Making a bootstrap see the offset charge of a loop of four Josephson junctions

Superconducting islands 1, 2 and 3 and the ground, 0, are joined by the junctions 1–0 (two pairs at a time), 1–3 (area 0.5), 2–0 and 2–3. A junction of the default area, 1, has capacitance C and Josephson energy 0.5, in units of e²/2C. H = 4(n − g)ᵀc⁻¹(n − g) + V, where c is the capacitance matrix in units of C, nⱼ = −i ∂/∂φⱼ counts Cooper pairs, with no cut-off, the offset charges are g = (0.2, 0.75, 0), and
  V = −0.5 cos φ₂ − 0.5 cos 2φ₁ − 0.25 cos(φ₁ − φ₃) − 0.5 cos(φ₂ − φ₃).
Bound the ground energy E₀.

Bounds, including those on the charging energy, ε and the shift, are rounded outwards (lower ones down, upper ones up). Gaps and percentages come from the printed numbers.

Here c = [1.5, 0, −0.5; 0, 2, −1; −0.5, −1, 1.5], so the charging energy at g = 0 is 3.2n₁² + 1.6n₁n₂ + 3.2n₁n₃ + 3.2n₂² + 4.8n₂n₃ + 4.8n₃². With the offsets it is 3.2n₁² + 1.6n₁n₂ + 3.2n₁n₃ + 3.2n₂² + 4.8n₂n₃ + 4.8n₃² − 2.48n₁ − 5.12n₂ − 4.24n₃ + 2.168. With uⱼ = exp(iφⱼ), n − g has the same commutators as n, so squares alone can't prove more than the ground energy at g = 0. But charges are integers, which makes each of these products P nonnegative:
  n₁(n₁ − 1), n₂(n₂ − 1), n₃(n₃ − 1), (n₁ + n₂)(n₁ + n₂ − 1), (n₁ + n₃)(n₁ + n₃ − 1), (n₂ + n₃)(n₂ + n₃ − 1), (n₁ − n₃)(n₁ − n₃ − 1), (n₁ − n₂)(n₁ − n₂ + 1), (n₂ − n₃)(n₂ − n₃ − 1), (n₁ + n₂ + n₃)(n₁ + n₂ + n₃ − 1)

Subtracting
  0.5n₁(n₁ − 1) + 0.3n₂(n₂ − 1) + 0.2(n₁ + n₃)(n₁ + n₃ − 1) + 0.7(n₂ + n₃)(n₂ + n₃ − 1)
leaves the charging energy 2.5n₁² + 1.6n₁n₂ + 2.8n₁n₃ + 2.2n₂² + 3.4n₂n₃ + 3.9n₃² − 1.78n₁ − 4.12n₂ − 3.34n₃ + 2.168, which is at least 0.2297 for all real n. Its offset can only raise the energy, so E₀ ≥ 0.2297 + min ε, where ε is the local energy of any exp F under 2.5n₁² + 1.6n₁n₂ + 2.8n₁n₃ + 2.2n₂² + 3.4n₂n₃ + 3.9n₃² + V. Take
  F = 0.2 cos φ₂ + 0.05 cos 2φ₁ + 0.07 cos(φ₁ − φ₃) + 0.16 cos(φ₂ − φ₃)
  ∂₁F = −0.1 sin 2φ₁ − 0.07 sin(φ₁ − φ₃)
  ∂₂F = −0.2 sin φ₂ − 0.16 sin(φ₂ − φ₃)
  ∂₃F = 0.07 sin(φ₁ − φ₃) + 0.16 sin(φ₂ − φ₃)
  ε = −0.09988 − 0.06 cos φ₂ − 0.016 cos φ₃ − 0.0077 cos(φ₁ + φ₃) + 0.002 cos(φ₁ − φ₃) − 0.01792 cos(φ₁ − φ₂) + 0.044 cos 2φ₂ − 0.068 cos(φ₂ − φ₃) + 0.016 cos(2φ₁ + φ₂) − 0.016 cos(2φ₁ − φ₂) − 0.0126 cos(φ₁ + φ₂ − φ₃) + 0.0126 cos(φ₁ − φ₂ − φ₃) + 0.016 cos(2φ₂ − φ₃) + 0.0125 cos 4φ₁ + 0.0077 cos(3φ₁ − φ₃) − 0.0096 cos(2φ₁ + φ₂ − φ₃) + 0.00882 cos(2φ₁ − 2φ₃) + 0.0096 cos(2φ₁ − φ₂ + φ₃) + 0.01792 cos(φ₁ + φ₂ − 2φ₃) + 0.03456 cos(2φ₂ − 2φ₃)
A sum of squares proves ε ≥ −0.29, so E₀ ≥ −0.0603. On the charge states (0, 0, 0), (0, 0, 1), (0, 1, 0), (0, 2, −1), (0, 2, 0), (1, 1, −1),
  H = [2.168, 0, −0.25, 0, 0, 0; 0, 2.728, −0.25, 0, 0, 0; −0.25, −0.25, 0.248, −0.25, −0.25, −0.125; 0, 0, −0.25, 4.168, 0, 0; 0, 0, −0.25, 0, 4.728, 0; 0, 0, −0.125, 0, 0, 3.608],
and the vector (0.12, 0.1, 1, 0.06, 0.05, 0.04) gives E₀ ≤ 0.159.

Level L imposes ⟨O†O⟩ ≥ 0 on products of up to L of V's exponentials, or up to L − 1 and one charge, and ⟨O†PO⟩ ≥ 0 on products of up to L − 1. The duals are checked exactly. The gap is the distance to the best upper bound, relative to the shift E₀(g) − E₀(0) ≈ 0.238.

L | free moments | lower bound without P | with P | gap | seconds
1 | 41 | −0.22 | −0.04 | 0.78 | 0.07
2 | 468 | −0.0943 | 0.1432 | 0.0055 | 18

A trial state with all |nⱼ| ≤ 9 gives E₀ ≤ 0.1445. At g = 0, the last bound without P and a similar trial state put E₀(0) in [−0.0943, −0.0936], so the shift lies in [0.2368, 0.2388]. At level 2 the heaviest term with P is about 1.2 O†PO, with P = (n₂ + n₃)(n₂ + n₃ − 1) and O ≈ 1 − 0.1u₂, rounded to tenths and without any smaller terms.

kept at level 2 (selected cases) | lower bound | part of the full gain
no P | −0.0943 | 0%
only ⟨P⟩ ≥ 0 | 0.1137 | 87.6%
only single islands' P | 0.1314 | 95.0%
only P = n₁(n₁ − 1) | 0.0116 | 44.6%
only P = n₂(n₂ − 1) | 0.0218 | 48.9%
only P = n₃(n₃ − 1) | −0.0943 | 0%
only P = (n₁ + n₂)(n₁ + n₂ − 1) | −0.0917 | 1.1%
only P = (n₁ + n₃)(n₁ + n₃ − 1) | −0.0173 | 32.4%
only P = (n₂ + n₃)(n₂ + n₃ − 1) | 0.0635 | 66.4%
only P = (n₁ + n₂ + n₃)(n₁ + n₂ + n₃ − 1) | −0.0895 | 2.0%
everything | 0.1432 | 100%

The last optimum without P has ⟨n⟩ = g, and its least ⟨P⟩ is ⟨(n₁ − n₂)(n₁ − n₂ + 1)⟩ = −0.22, which no integer charge allows.

As the first offset varies, with the products P shifted to follow it:

g₁ | E₀, from level 2 and a trial state
0 | [0.0919, 0.0933]
0.4 | [0.4456, 0.4474]
0.6 | [0.7306, 0.7406]
0.8 | [0.2913, 0.2930]